An organic radical with 13 nuclei, in a field

An electron spin 1/2 has H = 1000 Sᶻ + Σ A S·I (model values, MHz) with 4 × ¹⁴N (I = 1, A = 60), 2 × ¹H (I = 1/2, A = 15), 3 × ¹⁹F (I = 1/2, A = 2) and 4 × ¹H (I = 1/2, A = −10). Bound the lowest energy E at M = Sᶻ + Σ Iᶻ = −6, 0 and 5.

Bounds are rounded outwards (lower ones down, upper ones up), and the pieces' minima and the coefficients in Hψ/ψ are rounded down. Gains and percentages come from the printed bounds.

A star of bonds has no sign problem, so by Perron–Frobenius each group's total spin K is maximal in the lowest state, K = (4, 1, 3/2, 2). Give each a piece A S·K + βSᶻ − μm, with m = Sᶻ + Kᶻ. These sum to H − μM if Σβ = 1000 + 3μ, and then E ≥ μM + the sum of their minima. Their lower Breit–Rabi levels are −A/4 − μm − ½√(A²(K+½)² + 2Aβm + β²), or AK/2 ± β/2 − μm in the stretched states m = ±(K+½). With μ = 0, β = (856, 124, 20, 0) gives E ≥ −554.712 − 70.351 − 11.636 − 10.000 = −646.699 at every M.

Barta's bound is E ≥ min Hψ/ψ for any ψ > 0, with the off-diagonal elements made negative. View a group as 2K qubits with n up, and take ψ = Π zⁿ. To the diagonal energy, flip-flops add −Σ|A|z(2K − n)/2 with the electron up, and −Σ|A|n/(2z) with it down.

M = −6. The basis state Sᶻ = −1/2, Kᶻ = (−1, −1, −3/2, −2) gives E ≤ −(1000 − 60×1 − 15×1 − 2×3/2 + 10×2)/2 = −471. With μ = −32.9 the minima are:
  A = 60, β = 994.8, at m = −3/2: −15 − 49.35 − ½√(270² − 179064 + 994.8²) ≥ −534.314
  A = 15, β = −13.5, at m = −1/2: −3.75 − 16.45 − ½√(22.5² + 202.5 + 13.5²) ≥ −35.125
  A = 2, β = −29.8, at m = −2 (stretched): 1.5 + 14.9 − 65.8 ≥ −49.400
  A = −10, β = −50.2, at m = −5/2 (stretched): −10 + 25.1 − 82.25 ≥ −67.150
So E ≥ −534.314 − 35.125 − 49.400 − 67.150 + 197.4 = −488.589. With z = (3.592, 0.2431, 0.02677, 0.1153), Hψ/ψ is at least:
  electron up, Σn = 2: −487.113 + 137.76n₁ + 9.323n₂ + 1.026n₃ − 4.424n₄, least at (0, 0, 0, 2): −495.961
  electron down, Σn = 3: −381 − 38.352n₁ − 38.352n₂ − 38.356n₃ − 38.366n₄, least at (0, 0, 0, 3): −496.098
So E ≥ −496.098 by Barta. Diagonalizing 29 states certifies [−488.5601, −488.5600], with ⟨Kᶻ⟩ ≈ (−1.02, −1.00, −1.50, −2.00).

M = 0. The basis state Sᶻ = −1/2, Kᶻ = (4, 0, −3/2, −2) gives E ≤ −(1000 + 60×4 − 2×3/2 + 10×2)/2 = −628.5. With μ = −7.4 the minima are:
  A = 60, β = 872.2, at m = 7/2: −15 + 25.9 − ½√(270² + 366324 + 872.2²) ≥ −536.813
  A = 15, β = 128.8, at m = −1/2: −3.75 − 3.7 − ½√(22.5² − 1932 + 128.8²) ≥ −69.021
  A = 2, β = −3.9, at m = −2 (stretched): 1.5 + 1.95 − 14.8 ≥ −11.350
  A = −10, β = −19.3, at m = −5/2 (stretched): −10 + 9.65 − 18.5 ≥ −18.850
So E ≥ −536.813 − 69.021 − 11.350 − 18.850 = −636.034. With z = (4.27, 4.27, 1, 1), Hψ/ψ is at least:
  electron up, Σn = 8: −730.85 + 158.1n₁ + 39.525n₂ + 2n₃, least at (0, 1, 3, 4): −685.325
  electron down, Σn = 9: −381 − 37.026n₁ − 9.257n₂ − 2n₃, least at (8, 1, 0, 0): −686.465
So E ≥ −686.465 by Barta. Diagonalizing 118 states certifies [−634.4762, −634.4761], with ⟨Kᶻ⟩ ≈ (3.99, 0.002, −1.50, −2.00).

M = 5. The basis state Sᶻ = −1/2, Kᶻ = (4, 1, 3/2, −1) gives E ≤ −(1000 + 60×4 + 15×1 + 2×3/2 + 10×1)/2 = −634. With μ = 4.5 the minima are:
  A = 60, β = 770, at m = 7/2: −15 − 15.75 − ½√(270² + 323400 + 770²) ≥ −528.043
  A = 15, β = 116.5, at m = 1/2: −3.75 − 2.25 − ½√(22.5² + 1747.5 + 116.5²) ≥ −68.901
  A = 2, β = 18, at m = 1: −0.5 − 4.5 − ½√(4² + 72 + 18²) ≥ −15.149
  A = −10, β = 109, at m = −3/2: 2.5 + 6.75 − ½√(25² + 3270 + 109²) ≥ −53.552
So E ≥ −528.043 − 68.901 − 15.149 − 53.552 + 22.5 = −643.145. With z = (9.652, 41.61, 318.6, 64.92), Hψ/ψ is at least:
  electron up, Σn = 13: −4813.83 + 319.56n₁ + 319.575n₂ + 319.6n₃ + 319.6n₄, least at (8, 2, 3, 0): −659.4
  electron down, Σn = 14: −381 − 33.109n₁ − 7.681n₂ − 1.004n₃ + 4.922n₄, least at (8, 2, 3, 1): −659.324
So E ≥ −659.4 by Barta. Diagonalizing 49 states certifies [−639.9816, −639.9815], with ⟨Kᶻ⟩ ≈ (3.99, 1.00, 1.50, −1.00).

Each bound's distance from the upper end of E's enclosure, relative to that end's gain below the basis state. The last two bounds optimize a log ψ that is quadratic in the n's:
M | gain | pieces | Barta | quadratic, lower | quadratic, upper
−6 | 17.56 | 0.17% | 43% | −488.5601 (<0.01%) | −488.5600 (<0.01%)
0 | 5.9761 | 26% | 870% | −635.03 (9.3%) | −634.4760 (<0.01%)
5 | 5.9815 | 53% | 325% | −640.48 (8.3%) | −639.9815 (<0.01%)